Charge transfer with five strictly correlated electrons on 10 sites of a square lattice

A finite lattice model has five electrons, at most one per site. The sites are A (0,0), B (1,0), C (0,1), D (1,1), E (5,0), F (6,0), G (4,1), H (5,1), J (6,1), K (6,2):

  A B       E F
  C D     G H J
              K

The Coulomb pair energy 120/r is rounded to w = 120, 85, 60, 54, 40, 38, 30, 29, 24, 24, 22, 20, 20, 19 at squared distances r² = 1, 2, 4, 5, 9, 10, 16, 17, 25, 26, 29, 36, 37, 40. For 0 ≤ x ≤ 1 the mean occupations are ρ = A 0.1, B 0.2, C x, D 0.2, E 1 − x, F 0.8, G 0.5, H 0.7, J 0.9, K 0.6. A plan is a mixture of configurations (lists of occupied sites) with these means, and V(x) is the least mean repulsion of any plan.

The pair energies are
    B   C   D  E   F  G   H   J   K
A 120 120  85 24  20 29  24  20  19
B      85 120 30  24 38  29  24  22
C         120 24  20 30  24  20  20
D             29  24 40  30  24  24
E                120 85 120  85  54
F                    54  85 120  60
G                       120  60  54
H                           120  85
J                               120

Lower bounds. For a potential u on the sites, let c be the least of repulsion minus summed u over the 252 configurations. Averaging over a plan gives V(x) ≥ c + Σ u_i ρ_i(x), a line of slope u_C − u_E. Each u below is optimal at the stated x, and a configuration that attains c is in brackets.
1. At x = 0, u = (0, 19, 0, 19, 317, 294, 231, 383, 358, 226) has c = 738 − 1352 = −614 (AEFHJ) and Σuρ = 1401.2 − 317x, so V ≥ 787.2 − 317x.
2. At x = 1, u = (22, 0, 57, 36, 119, 125, 102, 218, 224, 123) has c = 573 − 646 = −73 (ACFHJ) and Σuρ = 707.4 − 62x, so V ≥ 634.4 − 62x.
3. Lines 1 and 2 cross at x ≈ 0.60, where u = (0, 18, 2, 21, 205, 206, 120, 240, 266, 140) has c = 552 − 733 = −181 (ADFHJ) and Σuρ = 929 − 203x, so V ≥ 748 − 203x.
4. Lines 1 and 3 cross at x ≈ 0.34, where u = (0, 19, 2, 21, 262, 262, 177, 297, 322, 196) has c = 550 − 957 = −407 (AEGJK) and Σuρ = 1183.4 − 260x, so V ≥ 776.4 − 260x.
5. Lines 2 and 3 cross at x ≈ 0.81, where u = (0, 17, 35, 53, 136, 142, 119, 235, 241, 140) has c = 552 − 671 = −119 (ADFHJ) and Σuρ = 788.5 − 101x, so V ≥ 669.5 − 101x.
6. Lines 1 and 4 cross at x ≈ 0.19, where u = (0, 18, 1, 20, 311, 292, 226, 377, 352, 226) has c = 611 − 1206 = −595 (AEFHK) and Σuρ = 1381.5 − 310x, so V ≥ 786.5 − 310x.
7. Lines 3 and 4 cross at x ≈ 0.50, where u = (0, 18, 2, 21, 261, 262, 176, 296, 322, 196) has c = 550 − 955 = −405 (AEGJK) and Σuρ = 1181 − 259x, so V ≥ 776 − 259x.
8. Lines 3 and 5 cross at x ≈ 0.77, where u = (0, 17, 2, 20, 179, 185, 119, 235, 241, 140) has c = 552 − 681 = −129 (ADFHJ) and Σuρ = 859.3 − 177x, so V ≥ 730.3 − 177x.
9. Lines 4 and 6 cross at x ≈ 0.20, where u = (0, 18, 1, 20, 262, 262, 177, 298, 322, 196) has c = 611 − 1018 = −407 (AEFHK) and Σuρ = 1183.7 − 261x, so V ≥ 776.7 − 261x.
10. Lines 3 and 8 cross at x ≈ 0.68, where u = (0, 18, 2, 21, 200, 206, 120, 235, 261, 140) has c = 552 − 723 = −171 (ADFHJ) and Σuρ = 916 − 198x, so V ≥ 745 − 198x.

Upper bounds. At both ends, and wherever the highest line changes, a plan attains it:
x = 0: 0.3 EFGJK + 0.2 BEHJK + 0.2 DEFHJ + 0.1 AEFHJ + 0.1 EFGHJ + 0.1 EFGHK costs 0.3·812 + 0.2·689 + 0.2·757 + 0.1·738 + 0.1·969 + 0.1·837 = 787.2.
Lines 1 and 6, x = 0.7/7 = 0.1: 0.3 EFGJK + 0.2 BEHJK + 0.2 DEFHJ + 0.1 AFGHJ + 0.1 CEFHJ + 0.1 EFGHK costs 0.3·812 + 0.2·689 + 0.2·757 + 0.1·652 + 0.1·738 + 0.1·837 = 755.5.
Lines 6 and 9, x = 9.8/49 = 0.2: 0.3 EFGJK + 0.2 BEHJK + 0.2 DEFHJ + 0.1 AFGHJ + 0.1 CEFHK + 0.1 CFGHJ costs 0.3·812 + 0.2·689 + 0.2·757 + 0.1·652 + 0.1·612 + 0.1·653 = 724.5.
Lines 9 and 4, x = 0.3: 0.2 CFGHJ + 0.2 DEFHJ + 0.2 EFGJK + 0.1 AEGJK + 0.1 BEHJK + 0.1 BFHJK + 0.1 CEFHK costs 0.2·653 + 0.2·757 + 0.2·812 + 0.1·550 + 0.1·689 + 0.1·689 + 0.1·612 = 698.4.
Lines 4 and 7, x = 0.4: 0.2 BFHJK + 0.2 CFGHJ + 0.2 DEFHJ + 0.1 AEGJK + 0.1 CEFHK + 0.1 CEGJK + 0.1 EFGJK costs 0.2·689 + 0.2·653 + 0.2·757 + 0.1·550 + 0.1·612 + 0.1·552 + 0.1·812 = 672.4.
Lines 7 and 3, x = 28/56 = 0.5: 0.2 BFHJK + 0.2 CFGHJ + 0.1 AEGJK + 0.1 CEFGJ + 0.1 CEFHK + 0.1 CEGJK + 0.1 DEFHJ + 0.1 DFHJK costs 0.2·689 + 0.2·653 + 0.1·550 + 0.1·618 + 0.1·612 + 0.1·552 + 0.1·757 + 0.1·692 = 646.5.
Lines 3 and 10, x = 3/5 = 0.6: 0.2 BFHJK + 0.2 CEGJK + 0.2 CFGHJ + 0.1 ADFHJ + 0.1 CEFGJ + 0.1 CEFHK + 0.1 DFHJK costs 0.2·689 + 0.2·552 + 0.2·653 + 0.1·552 + 0.1·618 + 0.1·612 + 0.1·692 = 626.2.
Lines 10 and 8, x = 14.7/21 = 0.7: 0.2 CEGJK + 0.2 CFGHJ + 0.1 ADFHJ + 0.1 BCFHJ + 0.1 BFHJK + 0.1 CEFHK + 0.1 CFGJK + 0.1 DFHJK costs 0.2·552 + 0.2·653 + 0.1·552 + 0.1·551 + 0.1·689 + 0.1·612 + 0.1·558 + 0.1·692 = 606.4.
Lines 8 and 5, x = 60.8/76 = 0.8: 0.2 BCFHJ + 0.2 CEGJK + 0.1 ADFHJ + 0.1 CFGHJ + 0.1 CFGHK + 0.1 CFGJK + 0.1 CFHJK + 0.1 DFHJK costs 0.2·551 + 0.2·552 + 0.1·552 + 0.1·653 + 0.1·552 + 0.1·558 + 0.1·674 + 0.1·692 = 588.7.
Lines 5 and 2, x = 35.1/39 = 0.9: 0.2 CFGJK + 0.1 ADFHJ + 0.1 BCFHJ + 0.1 BCHJK + 0.1 CDFHJ + 0.1 CEGJK + 0.1 CFGHJ + 0.1 CFGHK + 0.1 CFHJK costs 0.2·558 + 0.1·552 + 0.1·551 + 0.1·549 + 0.1·587 + 0.1·552 + 0.1·653 + 0.1·552 + 0.1·674 = 578.6.
x = 1: 0.3 CFGJK + 0.2 BCHJK + 0.2 CDFHJ + 0.1 ACFHJ + 0.1 CFGHJ + 0.1 CFGHK costs 0.3·558 + 0.2·549 + 0.2·587 + 0.1·573 + 0.1·653 + 0.1·552 = 572.4.
Mixing neighbouring plans attains it in between, so V is exact throughout. Its greatest sag below its end-to-end chord is 33.3, and relative to that the largest gap was 87% with 2 lines, 26% with 3, 11% with 4, 6.9% with 5 to 7 and 1.2% with 8 or 9.

At a kink two potentials are optimal, so their difference stops a combination of counts n from fluctuating:
x | slope | in every optimal plan
0.1 | −317 → −310 | 7n(CD) + 6n(AK) + 5n(B) + 4n(F) + n(G) = 11, and also n(ACDK) = 1
0.2 | −310 → −261 | 79n(H) + 49n(EG) + 30n(FJK) = 188, and also n(EGH) = 2
0.3 | −261 → −260 | n(BCD) − n(H) = 0
0.4 | −260 → −259 | n(BEGH) = 2
0.5 | −259 → −203 | n(ABCD) = 1
0.6 | −203 → −198 | n(EHJ) = 2
0.7 | −198 → −177 | 21n(EF) + 20n(J) + n(BDG) = 42, and also n(EFJ) = 2
0.8 | −177 → −101 | 33n(CD) − 43n(EF) = −10
0.9 | −101 → −62 | n(AC) = 1
For any bias b between −177 and −101, V(x) − bx is least at x = 0.8.